Lower bounds from smaller clusters, for a biexciton with hole masses 1.25 and 1 and electron masses 1.25 and 1 in a plane

Four point charges move in a continuous plane, with H = Σ pᵢ²/2mᵢ + Σᵢ<ⱼ qᵢqⱼ/rᵢⱼ and ħ = 1. Particles 1 to 4 have charges +1, −1, +1, −1 and masses 1.25, 1.25, 1, 1. E is the bottom of the spectrum, at zero total momentum. Labels such as 12 name groups of particles. Bound E by splitting H.

Bounds are rounded outwards (lower ones down, upper ones up). Gaps, and percentages of them, come from the printed numbers.

If H is split into pieces, E is at least the sum of their ground energies. An attraction −g/r with kinetic energy νk²/2, where the momentum k is conjugate to the separation, has the ground energy −2g²/ν. An isolated pair has ν = 1/mᵢ + 1/mⱼ:
attracting pairs | g | ν | energy alone
12 | 1 | 1.6 | −1.25
14, 23 | 1 | 1.8 | −10/9
34 | 1 | 2 | −1

Drop the repulsions (13, 24) and divide each particle's kinetic energy equally among its attractions. Rounded down, the pairs get ν₁₂ = 0.8; ν₁₄ = ν₂₃ = 0.9; ν₃₄ = 1, so E ≥ −2[1/0.8 + 2 × 1/0.9 + 1/1] ≥ −8.9445. Better, particle 1 gives 0.56 to 12 and 0.44 to 14; 2 gives 0.56 to 12 and 0.44 to 23; 3 gives 0.55 to 23 and 0.45 to 34; 4 gives 0.55 to 14 and 0.45 to 34. Then ν₁₂ = 0.896; ν₁₄ = ν₂₃ = 0.902; ν₃₄ = 0.9, and E ≥ −2[1/0.896 + 2 × 1/0.902 + 1/0.9] ≥ −8.8890.

At zero total momentum p₁ can be eliminated, and any combination Σcₙpₙ with cⱼ − cᵢ = 1 (and c₁ = 0) is conjugate to the separation of i and j. A semidefinite program picks
k₁₂ = p₂ + 0.595p₃ + 0.405p₄, ν₁₂ = 1.23
k₁₄ = 0.358p₂ + 0.53p₃ + p₄, ν₁₄ = 1.308
k₂₃ = −0.358p₂ + 0.642p₃ + 0.172p₄, ν₂₃ = 1.308
k₃₄ = −0.151p₂ − 0.576p₃ + 0.424p₄, ν₃₄ = 1.376
To three decimals, Σνk² is 1.597p₂² + 1.799p₃² + 1.796p₄² + 1.598p₂·p₃ + 1.596p₂·p₄ + 1.596p₃·p₄, and twice the kinetic energy is 1.6p₂² + 1.8p₃² + 1.8p₄² + 1.6p₂·p₃ + 1.6p₂·p₄ + 1.6p₃·p₄. Unrounded, the latter minus the former is positive semidefinite. So E ≥ −2[1/1.23 + 2 × 1/1.308 + 1/1.376] ≥ −6.1377.

A triple can also keep part of a repulsion. Each takes a positive part of the kinetic form, which fixes its three ν (rounded here, with their shares of the isolated values; the rest of each is spent in triples that lack that pair). Its energy is at least inf (hφ)/φ for its Hamiltonian h and any φ > 0 (Barta). Here log φ is a polynomial of 255 terms in compactified distances, and Bernstein expansions verify the infimum. With optimized shares:
124 (and likewise 123): potential −0.5/r₁₂ − 0.58/r₁₄ + 0.56/r₂₄, with ν₁₂ = 0.7729 (48%), ν₁₄ = 0.9588 (53%), ν₂₄ = 0.2083 (12%). Its pair 14 alone would have −0.7017, and the triple is above −0.79938.
234 (and likewise 134): potential −0.42/r₂₃ − 0.5/r₃₄ + 0.44/r₂₄, with ν₂₃ = 0.7478 (42%), ν₃₄ = 0.9308 (47%), ν₂₄ = 0.1481 (8.2%). Its pair 34 alone would have −0.5372, and the triple is above −0.64521, by a smaller φ of 107 terms.
So E ≥ −2 × 0.79938 − 2 × 0.64521 ≥ −2.8892.

From above, 200 correlated Gaussians give E ≤ −2.4520, in ball arithmetic. Relative to that energy:
pieces | E ≥ | gap | seconds
pairs, equal shares | −8.9445 | 265% | –
pairs, tuned shares | −8.8890 | 263% | –
pairs, mixed momenta | −6.1377 | 150% | 0.03
triples | −2.8892 | 18% | 140
Thus −2.8892 ≤ E ≤ −2.4520, from the row for triples. Triples close 88% of the gap that pairs leave.

The rest is uncertified. The triples' own trial energies add up to −2.8393, so up to about 11% of their gap comes from bounding them, and the rest from the splitting. With the repulsions dropped, the best triples would give about −5.90. In the Gaussian state the repulsion is 1.92 (13, 24), or 52% of the pairs' gap of 3.6857. Each triple's mean in that state exceeds its bound. The last column is the loss, relative to |E|, of the best splitting without that triple and its copies.
triple | mean | excess, over all copies | loss without it
124 (×2) | −0.69153 | 0.21570 | 39%
234 (×2) | −0.53450 | 0.22142 | 32%

The relaxations' optimal ⟨1/r⟩, beside the Gaussian state's:
pairs | coupling | pairs' optimum | triples' optimum | Gaussians
12 | −1 | 3.25 | 2.0 | 1.90
13, 24 | +1 | dropped | 0.82 | 0.958
14, 23 | −1 | 3.06 | 1.8 | 1.66
34 | −1 | 2.91 | 1.7 | 1.59